Weighted clusters for the spin-1 bilinear-biquadratic model on the three-dimensional Lieb lattice, b = −1

Spins 1 sit on the infinite three-dimensional Lieb lattice (a simple cubic lattice with an extra site on every bond). Its 3D cell has four sites (A, B1 to B3), and B1(0,1,0) is B1 shifted by (0,1,0) cells. Each cell's six bonds are equivalent, with J = 1: A–B1, A–B1(0,1,0), A–B2, A–B2(0,0,1), A–B3, A–B3(−1,0,0).
H = Σ J [Sᵢ·Sⱼ + b (Sᵢ·Sⱼ)²] counts each bond once, with b = −1 and ħ = 1. Bound the ground-state energy per site, e.

Bounds are rounded outwards (lower ones down, upper ones up), and a tiny safety margin can shift even round values. Gaps and percentages come from the printed numbers.

Let c be the mean of ⟨S·S⟩ over the bonds and q that of ⟨(S·S)²⟩ over the bonds. Then e = 1.5 c − 1.5 q. One bond has S·S = −2, −1, 1 at total spin 0, 1, 2, with levels −6, −2, 0. Term by term, e ≥ −(3/2) × 6 = −9.0000.

Any state bounds e from above. These repeat a unit along the given cell vectors, perhaps with commuting or disjoint gates on top, so that interval arithmetic can evaluate them on the infinite lattice.
optimized unit | repeated by | e ≤
four unentangled spins | (1,0,0) (0,1,0) (0,0,1) | −4.5 + 10⁻⁶
two 10-site clusters | (1,0,0) (0,2,−1) (0,1,2) | −4.8363
two 10-site clusters joined by five 3-site gates | (1,0,0) (0,2,−1) (0,1,2) | −4.9854

For Anderson's cluster bound, spread one cell's total couplings, 6 for c and −6 for q, over the matching terms in a cluster, to make an operator W. Averaged over its symmetry copies, ⟨W⟩ = 4e in the ground state, so e ≥ λ/4 for its lowest eigenvalue λ. The weights can be tuned, and other terms added with weights that cancel over equivalent places, since neither changes that average. These are six of 20 clusters tried with tuned weights, each the best trade-off of bound and simplicity in its size range, except V, picked as a weaker contrast:
I, B1 with its two neighbours: B1, A, A(0,−1,0)
II, A with four of its six neighbours: A, B2, B3, B2(0,0,1), B3(−1,0,0)
III, A with its six neighbours: A, B1, B2, B3, B1(0,1,0), B2(0,0,1), B3(−1,0,0)
IV, A with its six neighbours and one further site: A, B1, B1(0,1,0), A(0,−1,0), B2, B3, B2(0,0,1), B3(−1,0,0)
V, an octagon: A, B1, A(0,−1,0), B2(0,−1,0), A(0,−1,−1), B1(0,0,−1), A(0,0,−1), B2
VI, A with its six neighbours and two further sites: A, B1, B1(0,1,0), A(0,−1,0), A(0,1,0), B2, B3, B2(0,0,1), B3(−1,0,0)

The table has certified lower bounds on e, with the number of free weights in brackets. The gap is from a row's best bound to the best trial state's energy, relative to 2.9854, that state's depth below the infinite-temperature energy −2.
cluster | sites | bonds | equal weights | tuned weights | added pair terms | added four-site terms | gap | seconds
I | 3 | 2 | −6.5262 | none free | none free | not run | 52% | <0.1
II | 5 | 4 | −5.4453 | none free | none free | none free | 15% | <0.1
III | 7 | 6 | −5.1146 | none free | none free | none free | 4.3% | 0.1
IV | 8 | 7 | −5.4245 | −5.1128 (6) | −5.1072 (12) | −5.1072 (28) | 4.1% | 2
V | 8 | 8 | −6.1206 | none free | none free | none free | 38% | 0.1
VI | 9 | 8 | −5.6625 | −5.1112 (4) | −5.1067 (8) | not run | 4.1% | 2
On VI, tuned weights close 81% of the gap from −5.6625 and added pair terms 0.66%. The 7 sites of III beat the 8 of V by 1.006.

Number the sites of III from 1 to 7. Equal weights put 1 for c on 1–2, 1–3, 1–4, 1–5, 1–6, 1–7; −1 for q on 1–2, 1–3, 1–4, 1–5, 1–6, 1–7. For total Sᶻ = 3, 4, 5, 6, 7, W's lowest levels are −20.4582, −20.4582, −20.4582, −7.0000, 0.0000, and no other sector goes below the least of them. Interval Cholesky factorization proves W ≥ −20.4583, so e ≥ −5.1146.

The best lower bound is the table's entry for VI with added pair terms, whose certificate isn't printed. So −5.1067 ≤ e ≤ −4.9854, which is 0.4854 to 0.6067 below the unentangled state's −4.5. Diagonalizing 12 sites with periods (1,1,−1) (1,0,1) (0,1,1) gives an uncertified −5.0702.
uncertified mean | optimum of cluster VI | best trial state | difference × coefficient in e
c | −1.1313 | −1.0989 | 0.0486
q | 2.2731 | 2.2248 | 0.0725
The last column adds up to 0.1211, which differs from cluster VI's gap of 0.1213 owing to rounding.

Retuning cluster IV, without added terms, at other values of b gives these bounds, beside its uncertified means:
b | e ≥ | c | q
−1.75 | −7.6909 | −1.10 | 2.30
−1.5 | −6.8289 | −1.11 | 2.30
−1.25 | −5.9693 | −1.12 | 2.29
−0.75 | −4.2606 | −1.14 | 2.27
−0.5 | −3.4142 | −1.15 | 2.25
0 | −1.7501 | −1.17 | 2.18
Used as a trial state at another b, the original ground state has energy e + (1.5 q)(b + 1), which can't be below that row's bound. Since e ≤ −4.9854, b = 0 gives q ≥ (−1.7501 + 4.9854)/1.5 ≥ 2.156 and b = −1.75 gives q ≤ (−7.6909 + 4.9854)/(−1.125) ≤ 2.405.